Closed-form bounds for a C₂₃H₁₅ radical with five hexagons in the Hubbard model

The molecule is C₂₃H₁₅, with the SMILES [CH]1C=C(c2ccccc2)c2c3ccccc3cc3cccc1c23. Its 23 carbons, numbered in that order, have one π orbital each, and the 27 bonds are 1–2–…–9, 10–11–…–23, 1–22, 3–10, 4–9, 10–23, 11–16 and 18–23. The Hamiltonian is H = −t Σ hᵢⱼ + U Σ nᵢ↑nᵢ↓, where hᵢⱼ = Σσ (c†ᵢσ cⱼσ + h.c.) hops along a bond. Here t = 1 and U = 1, so energies are in units of t.

We bracket E₀, the lowest energy of this finite lattice model with 23 π electrons, from the bond graph and its spectrum. Working figures are rounded, while bounds come from interval arithmetic.

Bounds are rounded outwards (lower ones down, upper ones up), and working figures to the nearest. Gaps and percentages come from the printed bounds.

The graph is bipartite, with the 12 atoms 1, 3, 5, 7, 9, 11, 13, 15, 17, 19, 21 and 23 on one sublattice and 11 on the other, so by Lieb's theorem the ground state has spin 1/2. Its adjacency matrix A has one zero eigenvalue, and the others are ±x, where y = x² solves y¹¹ − 27y¹⁰ + 312y⁹ − … − 632 = 0. So x = 2.5626, 2.1615, 2.0674, 1.7481, 1.5105, 1.2487, 1.2094, 1 (twice), 0.8281 and 0.6649. Dropping the repulsion gives E₀ ≥ −2Σx ≥ −32.003.

At half filling the repulsion equals 0.5Σ(nᵢ − 1)². Shared equally among each atom's bonds, it leaves 27 dimers, whose lowest states are singlets at w/2 − √(w²/4 + 4), with w the mean of 1/degree over the two ends.

degrees | bonds | w | energy ≥
2 and 2 | 10 | 1/2 | −1.7656
2 and 3 | 10 | 5/12 | −1.8025
3 and 3 | 7 | 1/3 | −1.8403

These add up to −48.5631, worse than dropping the repulsion. Give each atom all of its repulsion and half of each hop. Its d neighbours act as one orbital with hopping √d/2, so that star's lowest energy is 0.25 − √(0.0625 + d). With 15 of degree 2 and eight of degree 3, E₀ ≥ −15×1.1862 − 8×1.5000 = −29.7930.

Langer and Mattis's bound splits H − 5.75 by spin, into two copies of Tσ + 0.25Σsᵢ(nᵢσ − ½), where Tσ is one spin's hopping and sᵢ = 2nᵢ,−σ − 1 = ±1 is conserved. With s the diagonal matrix of those signs, each is at least −½tr√(A² + 0.0625 − 0.25(As + sA)). Changing sign on one sublattice reverses only the last term, so by concavity it can be dropped:
E₀ ≥ 5.75 − tr√(A² + 0.0625) ≈ 5.75 − 2(2.5748 + 2.1759 + 2.0825 + 1.7659 + 1.5310 + 1.2735 + 1.2350 + 2×1.0308 + 0.8650 + 0.7103) − 0.25 = −27.0510, and the certified bound is E₀ ≥ −27.051.

For upper bounds, let the two spins fill the negative levels of −A with opposite staggered potentials ±Δ. At Δ = 0.05, with ω = √(x² + Δ²), each eigenvalue ±x contributes −x²/ω to the hopping energy and Δ/ω to the total staggered moment.

x | eigenvalues | ω | x²/ω | Δ/ω
2.5626 | 2 | 2.563 | 2.562 | 0.020
2.1615 | 2 | 2.162 | 2.161 | 0.023
2.0674 | 2 | 2.068 | 2.067 | 0.024
1.7481 | 2 | 1.749 | 1.747 | 0.029
1.5105 | 2 | 1.511 | 1.510 | 0.033
1.2487 | 2 | 1.250 | 1.247 | 0.040
1.2094 | 2 | 1.210 | 1.209 | 0.041
1.0000 | 4 | 1.001 | 0.999 | 0.050
0.8281 | 2 | 0.830 | 0.826 | 0.060
0.6649 | 2 | 0.667 | 0.663 | 0.075
0.0000 | 1 | 0.050 | 0.000 | 1.000

The hopping energy is −31.980, and the moment per atom is m = 0.0822. Each atom's double occupancy is (1 − mᵢ²)/4, and uneven moments only lower the total, so this spin-density wave's repulsion is at most 5.75(1 − m²) ≈ 5.711, and E₀ ≤ −26.268. A self-consistent unrestricted determinant reaches −26.294, with |n↑ − n↓| = 0.29 (17), 0.20 (19, 21), 0.13 (1), 0.12 (3), 0.08 (15), 0.07 (11, 13), 0.05 (20), 0.04 (18), 0.03 (2, 5, 7, 9, 10, 16, 22), 0.02 (12, 14, 23) and 0.01 (4, 6, 8) on the atoms in brackets.

A product of singlets puts the six-electron ground state on the hexagons {1, 2, 3, 10, 22, 23}, {4, 5, 6, 7, 8, 9} and {11, 12, 13, 14, 15, 16} (at most −6.6011 each) and the two-electron one on 18–19 and 20–21 (0.5 − √4.25 = −1.5616 each), and leaves one electron on atom 17. The other seven bonds average to zero, so E₀ ≤ −22.926.

With the unrestricted determinant, −27.051 ≤ E₀ ≤ −26.294, a gap of 2.9% of that state's binding energy from separate atoms. Redoing the closed-form constructions at other U gives:

U | E₀ ≥ | ≤ spin-density wave | ≤ product of singlets | gap to the best of these
0.5 | −29.391 | −29.132 | −25.356 | 0.89%
2 | −23.110 | −20.595 | −18.700 | 12%
4 | −17.503 | −12.414 | −12.662 | 38%
8 | −11.348 | −6.595 | −7.088 | 60%
16 | −6.392 | −3.354 | −3.673 | 74%